Using the spin of an open shell in a 2-RDM bound: 3 electrons in 6 orbitals of MgC⁺ at 2.12 Å

MgC⁺, with its nuclei 2.12 Å apart along z. We keep 3 electrons in 6 delocalized ROHF/cc-pVDZ orbitals of the doublet, named by their main parts, and freeze the other 14. Filled in the mean field: 1 = σ(Mg–C). Half filled: 2 = px(C). Empty: 3 = σ*(Mg–C) + sp(Mg), 4 = px(Mg), 5 = py(C), 6 = σ*(Mg–C) − sp(Mg).

H = Σ h_pq E_pq + ½ Σ (pq|rs)(E_pq E_rs − δ_qr E_ps), where E_pq = a_p†a_q + b_p†b_q, and a and b annihilate up and down electrons. Our bounds are for this finite model, defined by these rounded integrals, with h_pq = h_qp, (pq|rs) = (qp|rs) = (rs|pq) and all others zero. All energies are in millihartree.
h11 = −1528, h22 = −1411, h33 = −940, h44 = −800, h55 = −1415, h66 = −904, h13 = 193, h16 = 129, h24 = 68, h36 = −179
(11|11) = 463, (11|22) = 420, (11|33) = 268, (11|44) = 250, (11|55) = 428, (11|66) = 344, (22|22) = 552, (22|33) = 240, (22|44) = 221, (22|55) = 525, (22|66) = 329, (33|33) = 287, (33|44) = 239, (33|55) = 243, (33|66) = 242, (44|44) = 253, (44|55) = 211, (44|66) = 226, (55|55) = 623, (55|66) = 336, (66|66) = 284
(12|12) = 35, (13|13) = 60, (14|14) = 19, (15|15) = 28, (16|16) = 62, (23|23) = 6, (24|24) = 23, (25|25) = 29, (26|26) = 16, (34|34) = 32, (35|35) = 7, (36|36) = 39, (45|45) = 2, (46|46) = 20, (56|56) = 15
(11|13) = −88, (11|16) = −50, (11|24) = −30, (11|36) = 70, (22|13) = −111, (22|16) = −84, (22|24) = −76, (22|36) = 84, (33|13) = 8, (33|16) = −14, (33|24) = −5, (33|36) = −7, (44|13) = 10, (44|16) = 14, (44|24) = 7, (44|36) = 6, (55|13) = −120, (55|16) = −98, (55|24) = −74, (55|36) = 91, (66|13) = −47, (66|16) = −32, (66|24) = −20, (66|36) = 41
(12|14) = 7, (12|23) = −10, (12|26) = −10, (12|34) = 9, (12|46) = 17, (13|16) = 42, (13|24) = 25, (13|36) = −41, (14|23) = 2, (14|26) = 9, (14|34) = 19, (14|46) = 14, (15|35) = −11, (15|56) = −15, (16|24) = 29, (16|36) = −24, (23|26) = 6, (23|46) = −2, (24|36) = −16, (25|45) = −7, (26|34) = 3, (26|46) = 3, (34|46) = 10, (35|56) = 6

How cheaply can we narrow the window on the energy E of the lowest doublet, and how much comes from its spin alone? The variational 2-RDM (two-electron reduced density matrix) lower bound, or bootstrap, is a semidefinite program. Its unknowns are the one- and two-body moments (expectation values), and it minimizes ⟨H⟩ under conditions that the true state meets. The moments that it finds, the minimizer, need not be those of any state. They can be taken real, and averaged over spin rotations and the changes of orbitals' signs that leave H unchanged. For an open shell, averaging over rotations makes the program smaller but the bound weaker. We start with the sum rules ⟨N⟩ = 3, ⟨E_pq N⟩ = 3⟨E_pq⟩ and ⟨S²⟩ = ¾, and with ⟨O†O⟩ ≥ 0 for every O that removes two electrons (the P condition), adds two (Q) or moves one (G). Our plan from the start is to take the state with Sz = S in place of the average over rotations. In the first step we compare that with some cheap conditions, and then we set a target for the gap. At each later step we try further conditions, going on to larger ones, up to a limit, if none gains much. We shortlist them by their results, and from that list keep the cheapest that meets the target, or else the cheapest that gains at least half as much as the best.

For orbital 1, say, α1 = a1†a1, β1 = b1†b1, α1′ = 1 − α1, n1 = E11, m1 = 2 − n1, q1 = n1 − 1, S1 is its spin, and z1, s1 and d1 project on zero, single and double occupation. A configuration lists the number of electrons in each orbital. The upper bound comes from a trial state, here the lowest doublet eigenvector, at −3222.536. Its main configurations, with their weights rounded down, are 210000 95.5%, 012000 1.2%, 011001 0.94%, 111000 0.84%, 010002 0.42%, 101100 0.30%. Numbers are computed in floating point unless they are called proved. Proved bounds are rounded outwards. Unproved energies and gains can be off by 1 in their last digit, as we round them so that they add up. Working uses the printed numbers, an expectation value given without working uses the unrounded moments, and a 0 may be a small number rounded.

Step 1. P, Q and G give −3225.015, which leaves a gap of 2.479. We show a few of the moments, rounded, in units of 10⁻⁵. We mostly pick ones that differ a lot from the trial state's, or that a test below depends on.
moment | meaning | trial state | minimizer
n5 | electrons in py(C) | 334 | 1646
s2 | px(C) singly occupied | 99353 | 97999
z1 | σ(Mg–C) empty | 2828 | 3665
S1·S3 | spin correlation of σ(Mg–C) and orbital 3 | −229 | −288
S3·S5 | spin correlation of orbital 3 and py(C) | 0 | 138
S5·S6 | spin correlation of py(C) and orbital 6 | 0 | 47
E51² | a pair from σ(Mg–C) to py(C) | −7849 | −12700
Against the trial state, the minimizer changes the terms of H that move no electrons by +3.11. Among the others, it saves most on moving a pair from σ(Mg–C) to py(C) (−1.36), then a pair from σ(Mg–C) to orbital 3 (−0.81), then two electrons from σ(Mg–C) and px(C) to px(Mg) and orbital 6 (−0.62).

In this step we search separately for inequalities that involve the total spin, and reserve up to two numbered tests for them, even if other kinds of test promise more. To find the other numbered tests, we scan thousands of simple inequalities and equations at the minimizer, and pick a few that it breaks, favouring short ones with a large estimated gain.

(1) While py(C) holds one electron, the other orbitals have spin 0 or 1, to make ½ in all. Then S5·S = ½(S² + S5² − (S − S5)²) is ¾ or −¼. So S5·S ≤ ¾ s5.
⟨S5·S⟩ = ⟨¾ s5 + S1·S5 + S2·S5 + S3·S5 + S4·S5 + S5·S6⟩ = ¾(800) + 18 + 0 + 138 + 2 + 47 = 805
⟨¾ s5 − S5·S⟩ = ¾(800) − 805 = −205, which is impossible. The trial state gives 0.

(2) X = β1′ + α3 + α6 − α1′ takes integer values, so X(X − 1) ≥ 0.
⟨½X(X − 1)⟩ = ⟨α1′ − α1′β1′ − α1′α3 + β1′α3 − α1′α6 + β1′α6 + α3α6⟩ = 3834 − 3665 − 2335 + 2143 − 1186 + 1127 + 2 = −80, which is impossible. The trial state gives 551.

Erdahl's T2 condition is ⟨O†O + OO†⟩ ≥ 0 for any sum O of products of a creator followed by two annihilators. The three-body terms cancel.
(3) This tests the amplitude for moving an electron from σ(Mg–C) to orbital 3 with the T2 operators u = b1†a1a3, v = b1†a1a6 and w = b2†a1a2, writing (u,v) for ⟨u†v + vu†⟩.
(u,u) = ⟨α1β1′α3 + α1′β1α3′⟩ = ⟨α1′ − α1′β1′ − α1′α3 + β1′α3⟩ = 3834 − 3665 − 2335 + 2143 = −23, which is already impossible
(v,v) = ⟨α1β1′α6 + α1′β1α6′⟩ = ⟨α1′ − α1′β1′ − α1′α6 + β1′α6⟩ = 3834 − 3665 − 1186 + 1127 = 110
(w,w) = ⟨α1α2β2′ + α1′α2′β2⟩ = ⟨α2 − α1′α2 + α1′β2 − α2β2⟩ = 49019 − 1616 + 1531 − 19 = 48915
(u,v) = ⟨−a6†a3α1′ + a6†a3β1′⟩ = −1532 + 1503 = −29
(u,w) = ⟨−a3†b2†b1a2⟩ = −3909
(v,w) = ⟨−a6†b2†b1a2⟩ = −2707
For O = 10u + 6v + w, (O,O) = 100(−23) + 36(110) + 48915 + 120(−29) + 20(−3909) + 12(−2707) = −63569, which is impossible. The trial state gives 37599.

T1 is like T2, but for products of three annihilators. T2′ extends T2 by letting each of its two squares add its own single annihilators, on any of the same orbitals, to O. Three sets in braces give the orbitals for each of O's three factors. We can ask that a few orbitals have a positive reduced density matrix, with only the electron numbers and spins that the other orbitals can complete. Its higher moments are new unknowns, shared with any other condition on those orbitals.
A condition's cost is its number of Lagrange multipliers: one for an equation or inequality, and r(r + 1)/2 for each spin block with r rows, which makes 2034 for P, Q and G. Its least eigenvalue is that of its matrix at the current minimizer, in the moments' units, with a row for each distinct product of operators. Its gain is the rise in the bound when we add it and solve again. A density matrix has a row for each allowed state. Higher moments are chosen to make the least eigenvalue as large as possible, even where kept conditions share them.
Instead of averaging over rotations, we can take the member |ψ⟩ of the multiplet with Sz = S. Its up and down moments are then separate unknowns, the sum rules say that N↑ − 2, N↓ − 1 and S₊ = Σ a_p†b_p annihilate it, and each block has one change in Sz instead of one spin.
To search for good orbitals for a type of condition, we estimate the gains of many choices, solve with up to three of the most promising, and list the best. Other candidates may just take the orbitals of a numbered test. In all we solve with 13 conditions, and list 10.
condition | cost | least eigenvalue | gain
(1) alone | 1 | – | 0.081
(1) for every choice of orbitals | 6 | – | 0.086
density matrix of {1,3,6} | 70 | −10 | 0.027
T2 on {1,2}†{1}{2,3,6} | 99 | −469 | 0.246
T2 on {1,3,6}†{2}{1,3,6} | 216 | −1223 | 1.029
density matrices of {1,2,3}, {1,2,4}, {1,2,5} and {1,3,5} | 280 | −95 | 1.469
density matrix of {1,2,3,6} | 297 | −122 | 1.711
T2′ on {1,3,6}†{2}{1,3,6} | 396 | −1280 | 1.041
T1 on {1,3}{1,2,4,5,6}{2,3,4,5,6} | 1411 | −818 | 1.061
P, Q and G for Sz = S | 5772 | – | 2.266
Taking Sz = S gains most in this table, but we put a low cap on the others' cost. Adding all of T1 instead would gain 1.305 at a cost of 2695. As planned, we take Sz = S from now on, and the gap falls to 0.213. We set a target of 0.02.

Step 2.
moment | meaning | trial state | minimizer
d5 | py(C) doubly occupied | 167 | 204
q2n5 | excess electrons in px(C) times electrons in py(C) | −16 | −278
α2 − β2 | spin density of px(C) | 98320 | 98128
α4 − β4 | spin density of px(Mg) | 574 | 674
E51² | a pair from σ(Mg–C) to py(C) | −7849 | −8638

(4) X = α2 + α5 − β5 takes integer values, so X(X − 1) ≥ 0.
⟨½X(X − 1)⟩ = ⟨β5 + α2α5 − α2β5 − α5β5⟩ = 205 + 71 − 90 − 204 = −18, which is impossible. The trial state gives 0.

(5) In a doublet, the spins of px(C) and px(Mg) are correlated equally along every axis, since 3 S2z S4z − S2·S4 has spin 2, which can't couple ½ to ½.
⟨3 S2z S4z − S2·S4⟩ = ⟨½ α2α4 − ½ β2α4 − ½ α2β4 + a2†b4†b2a4 + ½ β2β4⟩ = ½(0) − ½(5) − ½(31) + 3 + ½(0) = −15, which is impossible.

Spin-resolved P, Q and G count only the part of O|ψ⟩ whose spin equals its Sz = M ≥ 0. With O′ = [S₊, O] and O″ = [S₊, O′], its squared norm is ⟨O†O⟩ − ⟨O′†O′⟩/(2M + 2) + ⟨O″†O″⟩/(2(2M + 2)(2M + 3)). The quadrupole sum rules say that all two-body operators of spin 2 have zero expectation in a doublet. A triangle inequality says that the probabilities of an occupation pattern on three spin orbitals and of its opposite have a nonnegative sum.
We solve with 12 conditions, and list 10.
condition | cost | least eigenvalue | gain
(4) alone | 1 | – | 0.002
density matrix of {2,5} | 21 | – | 0.002
density matrix of {1,3,5} | 100 | – | 0.044
quadrupole sum rules | 120 | – | 0.052
density matrices of {1,3,5}, {2,3,4} and {2,4,6} | 300 | – | 0.064
T2 on {2,3,4,6}†{2}{3,4} | 672 | −27 | 0.016
spin-resolved Q | 786 | 35 | 0.000
spin-resolved P | 786 | 0 | 0.000
all triangle inequalities | 880 | −18 | 0.002
spin-resolved G | 3294 | −23 | 0.020
We keep the density matrix of {1,3,5}, and the gap falls to 0.169.

Step 3.
moment | meaning | trial state | minimizer
m1q2 | holes in σ(Mg–C) times excess electrons in px(C) | −589 | −809
q2n5 | excess electrons in px(C) times electrons in py(C) | −16 | −210
α2 − β2 | spin density of px(C) | 98320 | 98161
α4 − β4 | spin density of px(Mg) | 574 | 650
E61E42 | electrons from σ(Mg–C) to orbital 6 and from px(C) to px(Mg) | −5971 | −6413

(6) This tests the amplitude for moving an electron from px(C) to px(Mg) with the T2 operators u = b2†a1a6 and v = b4†a1a6.
(u,u) = ⟨α1β2′α6 + α1′β2α6′⟩ = ⟨α6 + α1′β2 − α1′α6 − β2α6⟩ = 1198 + 9 − 1096 − 98 = 13
(v,v) = ⟨α1β4′α6 + α1′β4α6′⟩ = ⟨α6 + α1′β4 − α1′α6 − β4α6⟩ = 1198 + 25 − 1096 − 31 = 96
(u,v) = ⟨b4†b2α1′ − b4†b2α6⟩ = 12 − (−52) = 64
For O = 2u − v, (O,O) = 4(13) + 96 − 4(64) = −108, which is impossible. The trial state gives 1.2.

We solve with 11 conditions, and list 9.
condition | cost | least eigenvalue | gain
(6) with any coefficients | 3 | −21 | 0.014
T2 on {2,4}†{1}{6} | 48 | −21 | 0.014
density matrix of {2,4,5} | 100 | – | 0.041
quadrupole sum rules | 120 | – | 0.050
density matrices of {1,3,5}, {2,3,4} and {2,4,6} | 300 | – | 0.020
density matrices of {1,2,4}, {2,3,4}, {2,4,5} and {2,4,6} | 400 | – | 0.058
spin-resolved Q | 786 | 37 | 0.000
spin-resolved P | 786 | 0 | 0.000
spin-resolved G | 3294 | −20 | 0.018
We keep the density matrix of {2,4,5}, and the gap falls to 0.128.

Step 4.
moment | meaning | trial state | minimizer
q2n5 | excess electrons in px(C) times electrons in py(C) | −16 | −151
α2 − β2 | spin density of px(C) | 98320 | 98192
α4 − β4 | spin density of px(Mg) | 574 | 641
E42m1 | an electron from px(C) to px(Mg), times holes in σ(Mg–C) | −766 | −631
E61E42 | electrons from σ(Mg–C) to orbital 6 and from px(C) to px(Mg) | −5971 | −6372
Against the trial state, the minimizer changes the terms of H that move no electrons by +0.392. Among the others, it saves most on moving two electrons from σ(Mg–C) and px(C) to px(Mg) and orbital 6 (−0.165), then two electrons from σ(Mg–C) and px(C) to orbital 3 and px(Mg) (−0.109), then a pair from σ(Mg–C) to py(C) (−0.103).

(7) In a doublet, the spins of σ(Mg–C) and px(C) are correlated equally along every axis, since S1·S2 − 3 S1z S2z has spin 2, which can't couple ½ to ½.
⟨S1·S2 − 3 S1z S2z⟩ = ⟨½ α1′α2 − ½ β1′α2 − ½ α1′β2 − a1†b2†b1a2 + ½ β1′β2⟩ = ½(2791) − ½(3199) − ½(9) − 66 + ½(522) = −13.5, which is impossible.

(8) This tests the amplitude for moving an electron from px(C) to px(Mg) with the T2 operators u = b2†a1a6, v = b2†a3a6 and w = b4†a1a6.
(u,u) = ⟨α1β2′α6 + α1′β2α6′⟩ = ⟨α6 + α1′β2 − α1′α6 − β2α6⟩ = 1201 + 9 − 1092 − 100 = 18
(v,v) = ⟨β2′α3α6 + β2α3′α6′⟩ = ⟨β2 − β2α3 − β2α6 + α3α6⟩ = 522 − 420 − 100 + 6 = 8
(w,w) = ⟨α1β4′α6 + α1′β4α6′⟩ = ⟨α6 + α1′β4 − α1′α6 − β4α6⟩ = 1201 + 25 − 1092 − 26 = 108
(u,v) = ⟨−a3†a1β2 + a3†a1α6⟩ = −20 + 22 = 2
(u,w) = ⟨b4†b2α1′ − b4†b2α6⟩ = 12 − (−48) = 60
(v,w) = ⟨−a3†b4†b2a1⟩ = −9
For O = 2u − v − w, (O,O) = 4(18) + 8 + 108 − 4(2) − 4(60) + 2(−9) = −78, which is impossible. The trial state gives 6.

Braces limit O to some orbitals.
We solve with 20 conditions, and list 12. From a long list like this one we also drop some at random, but never the best of all.
condition | cost | least eigenvalue | gain
(8) with any coefficients | 6 | −14 | 0.006
density matrix of {1,5,6} | 100 | – | 0.010
quadrupole sum rules | 120 | – | 0.029
density matrices of {1,2,3}, {1,2,4} and {1,5,6} | 300 | – | 0.020
density matrices of {1,2,3}, {1,2,4}, {1,2,5} and {1,5,6} | 400 | – | 0.046
density matrices of {1,2,4}, {2,3,4}, {2,4,5} and {2,4,6} | 400 | – | 0.017
T1 on {1,2,3,4} | 620 | 31 | 0.000
spin-resolved P | 786 | 0 | 0.000
spin-resolved Q | 786 | 40 | 0.000
T1 on {3,6}{1,3,6}{1,2,4,6} | 1048 | −9.3 | 0.001
T1 on {1,3,4,5,6} | 2660 | −12 | 0.003
spin-resolved G | 3294 | −18 | 0.012
We keep the quadrupole sum rules, and the gap falls to 0.099.

Step 5.
moment | meaning | trial state | minimizer
q2 | excess electrons in px(C) | −639 | −722
s2 | px(C) singly occupied | 99353 | 99266
α2 − β2 | spin density of px(C) | 98320 | 98239
α4 − β4 | spin density of px(Mg) | 574 | 628
E61E42 | electrons from σ(Mg–C) to orbital 6 and from px(C) to px(Mg) | −5971 | −6307

We solve with 10 conditions, and list 8.
condition | cost | least eigenvalue | gain
density matrices of {1,2,3}, {1,2,4}, {1,2,5} and {1,2,6} | 400 | – | 0.029
density matrices of {1,2,3}, {1,2,4}, {1,2,5} and {1,5,6} | 400 | – | 0.026
spin-resolved P | 786 | 0 | 0.000
spin-resolved Q | 786 | 34 | 0.000
all triangle inequalities | 880 | 0.66 | 0.000
spin-resolved G | 3294 | −4.2 | 0.005
T2 on {1,3,6}†{2,4}{1,3,6} | 3312 | −36 | 0.094
T1 on {1,2,3}{2,4,5}{1,3,4,5,6} | 5454 | −25 | 0.018
We keep T2 on {1,3,6}†{2,4}{1,3,6}, and the gap falls to 0.005.

That meets the target. All three spin-resolved conditions and the quadrupole sum rules, in place of our additions, would leave 0.156. Leaving out each addition in turn would lose 0.036, 0.016, 0.016 and 0.094. For comparison, P, Q and G for Sz = S would leave 0.137 with all of T1 at a cost of 8610, or 0.000 with all of T2′ at a cost of 109632.

For the conditions that we kept, the Lagrange multipliers write H as a constant plus terms with nonnegative expectation values (a sum-of-squares certificate, too long to print). Rounding them and the trial state, checking in exact arithmetic and rounding the result outwards proves −3222.542 ≤ E ≤ −3222.536.
Evaluating the certificate in the trial state shows where the remaining gap is, rounded so as to add up: 0.002 in P, 0.002 in G and 0.001 in the density matrix of {2,4,5}. The other conditions have under 0.001 each.